The spatial extent of 3-borylfuran from density matrices under an energy cap

3-Borylfuran, C₄H₅BO, is the planar ring O–CH–C(BH₂)–CH–CH, numbered 1 to 5 in that order, with B6 on C3. The ring atoms lie on a circle in the yz plane, with z pointing from its centre to O1 and numbers increasing from +z towards +y, and outside bonds are radial (120° angles within substituents). It has O1–C2 = 1.33, C2–C3 = 1.39, C3–C4 = 1.45, C4–C5 = 1.37, C5–O1 = 1.35, C3–B6 = 1.53, C–H = 1.09 and B–H = 1.19 Å. Ĥ is the Coulomb Hamiltonian of 6 π electrons (36 more are frozen) in 6 orbitals: π₁² π₂² π₃² of Hartree–Fock (RHF) in cc-pVDZ, and the 3 virtual π combinations closest to the STO-3G space. Its rounded integrals define a finite-basis problem, not the continuum one. Energies are in mEh, with totals counted from E(RHF) = −253.901 Eh. The Fock levels are π₁ −649 (64% on O1), π₂ −397 (36% on C3), π₃ −325 (37% on C5), π₄ 171 (58% on B6), π₅ 270 (41% on C5) and π₆ 405 (40% on C3). Percentages are uncertified weights of orbitals on atoms and, below, of vectors in excitations i → a of the RHF determinant (only the largest are listed).

ψ is the lowest of 175 ¹A′ states (in Cs), and A is the spatial extent, Σr² over the 6 active electrons, about the centre of nuclear charge (in a₀²). Operators are projected on these states. Enclose ⟨A⟩ in ψ by semidefinite programs over the 372 elements of the one- and two-electron density matrices, given the electron number N, the spin S and an upper bound U on the energy. Bounds are rounded outwards. Widths are taken from the printed bounds; other table entries, intermediate steps and diagnostics use unrounded values.

The one-electron matrix of A has the rounded eigenvalues 5.19, 7.45, 8.12, 9.91, 11.79, 22.48. Filling the unrounded ones from either end with 3 pairs gives A₋ = 41.4 ≤ A ≤ A₊ = 88.4. Shell by shell, RHF gives 2×9.265 (π₁) + 2×8.468 (π₂) + 2×10.162 (π₃) ≈ 55.79. Every state has ⟨O†O⟩ ≥ 0 for O ~ aa (D), a†a† (Q) and a†a (G), and ⟨O†O + OO†⟩ ≥ 0 for aaa (T1) and a†aa (T2). For O ~ a†a that keep its spin and spatial symmetry, the eigenstate ψ also obeys 15 Brillouin equations ⟨[Ĥ, O]⟩ = 0 (B) and, being the lowest, stability, ⟨[O†, [Ĥ, O]]⟩ ≥ 0 (St). So ⟨A⟩ lies between the extremes of A over all density matrices that pass these tests and have ⟨Ĥ⟩ ≤ U; no gap is needed. With U = −48.32, from full CI, verified dual solutions give these intervals, whose widths are in units of 0.111, the distance from RHF's 55.792 to the uncertified true 55.681:
conditions | largest block | seconds | energy ≥ | ⟨A⟩ | width
D and occupations ≤ 2 | 21 | 0.56 | −1231 | [43.9, 87.1] | 390
DQ | 21 | 0.68 | −102 | [52.6, 61.8] | 83
DQG | 36 | 1.5 | −52.4 | [54.6, 57.2] | 23
DQG + B | 36 | 1.6 | −52.4 | [55.42, 56.29] | 7.8
DQG + T1 + T2 | 216 | 29 | −48.371 | [55.55, 55.82] | 2.4
DQG + T1 + T2 + B | 216 | 28 | −48.371 | [55.645, 55.724] | 0.71

B removes 67% of the DQG width. It cannot raise the energy bound, since the relaxed set is closed under orbital rotations. T1 and T2 take the distance from that bound to U from 4.08 to 0.051, for which a square-root law predicts a width of 2.6×√(0.051/4.08) ≈ 0.29; it is 0.27. Keeping occupations between 0 and 2, DQG + B gives [55.3, 57.4] without D, [55.1, 56.7] without Q and [54.5, 59.5] without G.

On states of this N and S, with the squares O†O sorted by O's spin, the DQG certificates read, with rounded multipliers, A − 54.6 ⪰ 0.127(U − Ĥ) + squares, whose mean in ψ includes 30% from singlet G, 25% from singlet Q and 21% from triplet G; and 57.2 − A ⪰ 0.179(U − Ĥ) + squares, whose mean in ψ includes 27% from triplet G, 26% from singlet G and 21% from singlet Q. DQG's extreme one-electron density matrices (uncertified) differ most in:
element | of A | at the minimum | in ψ | at the maximum
π₃–π₄ | 1.83 | −0.073 | −0.005 | 0.070
π₂–π₄ | 1.58 | −0.064 | −0.011 | 0.067
π₃–π₆ | 2.24 | −0.053 | −0.002 | 0.056
π₂–π₆ | 2.35 | −0.044 | 0.007 | 0.056
The minimum has |⟨[Ĥ, O]⟩| = 62 for the rotation of π₂ into π₆, and a violated doublet T2 condition, led by a†(π₃) a(π₂) a(π₅). The maximum has |⟨[Ĥ, O]⟩| = 58 for the rotation of π₂ into π₆, and a violated doublet T2 condition, led by a†(π₅) a(π₆) a(π₃).

Looser caps give these intervals, beside the extremes over genuine states under the same cap:
cap U | all ¹A′ states (uncertified) | DQG | DQG + B | DQG + B + St
none | – | [41.4, 88.4] | [48.1, 84.1] | [52.6, 72.9]
0 (RHF) | [52.6, 61.0] | [52.5, 61.5] | [54.8, 58.7] | [54.9, 58.7]
−46.9 (CISD) | [55.0, 56.4] | [54.4, 57.4] | [55.3, 56.4] | [55.40, 56.39]
−48.32 (full CI) | [55.63, 55.74] | [54.6, 57.2] | [55.42, 56.29] | [55.43, 56.29]

Under the RHF and CISD caps, DQG + B gives a narrower interval than perfect knowledge of which density matrices belong to states would. With no cap, B and St leave 43% of DQG's interval, and B alone 77%. The RHF value, 55.7918, is first excluded by DQG + T1 + T2 + B, and that proves that correlation in this space lowers ⟨A⟩ by 0.067 to 0.147 a₀².